Order of two Bloch levels at Γ in a hexagonal lattice with space group P6cc

A particle in the infinite continuum has H = −∇² + V, with

V = −0.8 C₁ − 0.8 C₂ + 0.3 C₃
C₁ = cos(2x − y) + cos(x − 2y) + cos(x + y)
C₂ = sin 2z
C₃ = [cos(3x − 2y) − cos(3x − y) − cos(2x − 3y) + cos(2x + y) + cos(x − 3y) − cos(x + 2y)] cos z

The coordinates are the phases bᵢ·r of the cell's reciprocal basis, so ∇² = ∂x² + ∂x∂y + ∂y² + 1.5∂z², with energies in units of ħ²b₁²/2m. Reciprocal vectors G = (h, j, l) have integer entries, and |G|² = h² + hj + j² + 1.5l².

At Bloch vector k = (0, 0, 0), sector A is even under (x, y, z) → (−y, −x, z + π) and (−x, −x + y, z + π). Sector B is even under (−x + y, y, z + π), and odd under (−x, −x + y, z + π). Bound their lowest levels, E_A and E_B, and Δ = E_B − E_A.

Bounds are rounded outwards (lower ones down, upper ones up). Percentages, and bounds on Δ for this V, come from the printed numbers.

Term by term V ≥ −(0.8×3 + 0.8×1 + 0.3×6) = −5, and subdividing the cell proves V ≥ v = −3.21.

Sector A has symmetrized waves of kinetic energy 0, 1, 3, …, of which nine are needed.

function | kinetic energy t | mean square
f₁ = 1 | 0 | 1
f₂ = cos(2x − y) + cos(x − 2y) + cos(x + y) | 3 | 3/2
f₃ = sin 2z | 6 | 1/2
f₄ = [cos(3x − 2y) − cos(3x − y) − cos(2x − 3y) + cos(2x + y) + cos(x − 3y) − cos(x + 2y)] cos z | 8.5 | 3/2
f₅ = cos 3x + cos 3y + cos(3x − 3y) | 9 | 3/2
f₆ = [cos(2x − y) + cos(x − 2y) + cos(x + y)] sin 2z | 9 | 3/4
f₇ = cos(4x − 2y) + cos(2x − 4y) + cos(2x + 2y) | 12 | 3/2
f₈ = [cos(4x − 3y) − cos(4x − y) − cos(3x − 4y) + cos(3x + y) + cos(x − 4y) − cos(x + 3y)] cos z | 14.5 | 3/2
f₉ = [cos(5x − 3y) − cos(5x − 2y) − cos(3x − 5y) + cos(3x + 2y) + cos(2x − 5y) − cos(2x + 3y)] cos z | 20.5 | 3/2

C₁f₁ = f₂
C₂f₁ = f₃
C₃f₁ = f₄
Vf₁ = −0.8 f₂ − 0.8 f₃ + 0.3 f₄
C₁f₂ = (3/2) f₁ + f₂ + f₅ + (1/2) f₇
C₂f₂ = f₆
C₃f₂ = −(1/2) f₄ − (1/2) f₈ + (1/2) f₉
Vf₂ = −1.2 f₁ − 0.8 f₂ − 0.15 f₄ − 0.8 f₅ − 0.8 f₆ − 0.4 f₇ − 0.15 f₈ + 0.15 f₉

So f₁ has energy θ = 0, and squared couplings (after normalization) w₂ = 0.8²×(3/2) = 0.96, w₃ = 0.8²/2 = 0.32 and w₄ = 0.3²×(3/2) = 0.135. Orthogonal to f₁ and f₂, H ≥ t + v ≥ 1 − 3.21 = −2.21. So E = −2.22 is a lower bound if the Schur complement of H − E on f₁ and f₂ is nonnegative. Each other function lowers that by at most the product of its couplings over t + v − E, which leaves [[a, b], [b, c]], with
a = 2.22 − 0.32/5.01 − 0.135/7.51 ≥ 2.138
c = 6.63 − 0.03375/7.51 − 1.44/8.01 − 0.24/11.01 − 0.03375/13.51 − 0.03375/19.51 ≥ 6.419
|b| = |−1.2 + 0.0675/7.51| ≤ 1.192
As a > 0 and ac ≥ b², E_A ≥ −2.22. From above, f₁ + u f₂ has energy (−2.4 u + 3.3 u²)/(1 + 1.5 u²), and u = 0.31 gives E_A ≤ −0.37.

Sector B starts at t = 1, 4, 4.5, …, of which twelve are needed.

function | t | mean square
g₁ = sin x − sin y − sin(x − y) | 1 | 3/2
g₂ = sin 2x − sin 2y − sin(2x − 2y) | 4 | 3/2
g₃ = [sin(2x − y) − sin(x − 2y) − sin(x + y)] cos z | 4.5 | 3/4
g₄ = sin(3x − 2y) − sin(3x − y) + sin(2x − 3y) − sin(2x + y) − sin(x − 3y) + sin(x + 2y) | 7 | 3
g₅ = [sin x − sin y − sin(x − y)] sin 2z | 7 | 3/4
g₆ = [sin(3x − 2y) + sin(3x − y) − sin(2x − 3y) − sin(2x + y) − sin(x − 3y) − sin(x + 2y)] cos z | 8.5 | 3/2
g₇ = [sin 2x − sin 2y − sin(2x − 2y)] sin 2z | 10 | 3/4
g₈ = sin(4x − 3y) − sin(4x − y) + sin(3x − 4y) − sin(3x + y) − sin(x − 4y) + sin(x + 3y) | 13 | 3
g₉ = [sin(4x − 2y) − sin(2x − 4y) − sin(2x + 2y)] cos z | 13.5 | 3/4
g₁₀ = [sin(4x − 3y) + sin(4x − y) − sin(3x − 4y) − sin(3x + y) − sin(x − 4y) − sin(x + 3y)] cos z | 14.5 | 3/2
g₁₁ = [sin(5x − 3y) + sin(5x − 2y) − sin(3x − 5y) − sin(3x + 2y) − sin(2x − 5y) − sin(2x + 3y)] cos z | 20.5 | 3/2
g₁₂ = [sin(5x − 4y) + sin(5x − y) − sin(4x − 5y) − sin(4x + y) − sin(x − 5y) − sin(x + 4y)] cos z | 22.5 | 3/2

C₁g₁ = g₁ − g₂ − (1/2) g₄
C₂g₁ = g₅
C₃g₁ = g₃ − (1/2) g₆ + g₉ − (1/2) g₁₀
Vg₁ = −0.8 g₁ + 0.8 g₂ + 0.3 g₃ + 0.4 g₄ − 0.8 g₅ − 0.15 g₆ + 0.3 g₉ − 0.15 g₁₀
C₁g₂ = −g₁ + (1/2) g₄ − (1/2) g₈
C₂g₂ = g₇
C₃g₂ = g₃ − (1/2) g₁₀ + (1/2) g₁₁ − (1/2) g₁₂
Vg₂ = 0.8 g₁ + 0.3 g₃ − 0.4 g₄ − 0.8 g₇ + 0.4 g₈ − 0.15 g₁₀ + 0.15 g₁₁ − 0.15 g₁₂

Here θ = 1 − 0.8 = 0.2, and w₂ = 0.8² = 0.64, w₃ = 0.3²/2 = 0.045, w₄ = 0.4²×2 = 0.32, w₅ = 0.8²/2 = 0.32, w₆ = 0.15² = 0.0225, w₉ = 0.3²/2 = 0.045 and w₁₀ = 0.15² = 0.0225. Keeping g₁ and g₂, with E = −0.183 below 4.5 − 3.21:
a = 0.383 − 0.045/1.473 − 0.64/3.973 − 0.0225/5.473 − 0.045/10.473 − 0.0225/11.473 ≥ 0.1809
c = 4.183 − 0.045/1.473 − 0.32/3.973 − 0.32/6.973 − 0.32/9.973 − 0.0225/11.473 − 0.0225/17.473 − 0.0225/19.473 ≥ 3.9895
|b| = |0.8 − 0.045/1.473 + 0.32/3.973 − 0.0225/11.473| ≤ 0.8481
As a > 0 and ac ≥ b², E_B ≥ −0.183. From above, g₁ + u g₂ has energy (0.2 + 1.6 u + 4 u²)/(1 + u²), and u = −0.2 gives E_B ≤ 0.039.

So far 0.187 ≤ Δ ≤ 2.259, which already puts A lower. Now let P project on a sector's n functions of least kinetic energy, listed above or not. Ritz's upper bound ignores the rest. Schur's lower bound keeps the couplings to them, but lowers V to −3.21 among them. Aronszajn's lowers W = V + 3.21 ≥ 0 to WP(PWP)⁻¹PW, and also bounds the second level, which Temple's inequality needs.

sector | n | Ritz (upper) | Schur | Aronszajn | Temple | (upper − best lower)/splitting | time
A | 1 | 0.00 | −2.22 | −2.22 | no bound | 630% | 4 ms
A | 3 | −0.37 | −0.50 | −0.49 | −27.12 | 34% | 3 ms
A | 9 | −0.416 | −0.461 | −0.458 | −1.234 | 12% | 4 ms
A | 20 | −0.44578 | −0.44671 | −0.44668 | −0.48362 | 0.26% | 5 ms
A | 46 | −0.446530 | −0.446548 | −0.446548 | −0.447754 | 0.0051% | 10 ms
A | 105 | −0.44654629 | −0.44654633 | −0.44654633 | −0.44655023 | 1.1×10⁻⁵% | 27 ms
B | 1 | 0.20 | −0.49 | −0.37 | −1.21 | 162% | 4 ms
B | 4 | 0.04 | −0.17 | −0.15 | −0.22 | 54% | 4 ms
B | 9 | −0.083 | −0.098 | −0.098 | −0.118 | 4.3% | 4 ms
B | 21 | −0.09370 | −0.09449 | −0.09448 | −0.09683 | 0.22% | 6 ms
B | 47 | −0.094339 | −0.094373 | −0.094372 | −0.094552 | 0.0094% | 10 ms
B | 105 | −0.09436856 | −0.09436861 | −0.09436861 | −0.09436909 | 1.4×10⁻⁵% | 28 ms

Hence 0.35217768 ≤ Δ ≤ 0.35217777, and A is lower. Among all the levels at this k (uncertified), E_A is band 1 and E_B is band 2.

First-order perturbation theory gives Δ = 0.2. Second order gives 0 − 0.96/3 − 0.32/6 − 0.135/8.5 ≈ −0.389 for A, which is provably too high, by about 16% of |Δ|. For B it gives 0.2 − 0.64/3 − 0.045/3.5 − 0.64/6 − 0.0225/7.5 − 0.045/12.5 − 0.0225/13.5 ≈ −0.141, which is provably too low, by about 13% of |Δ|.

With λV in place of V, the two unrounded second-order sums predict Δ ≈ 1 − 0.8 λ + 0.04809 λ².

λ | predicted | certified Δ
−1 | 1.85 | [1.72, 1.73]
0.25 | 0.803 | [0.804, 0.805]
0.5 | 0.612 | [0.627, 0.628]
1 | 0.248 | [0.352, 0.353]
2 | −0.408 | [0.0980, 0.0981]
4 | −1.43 | [0.00888, 0.00889]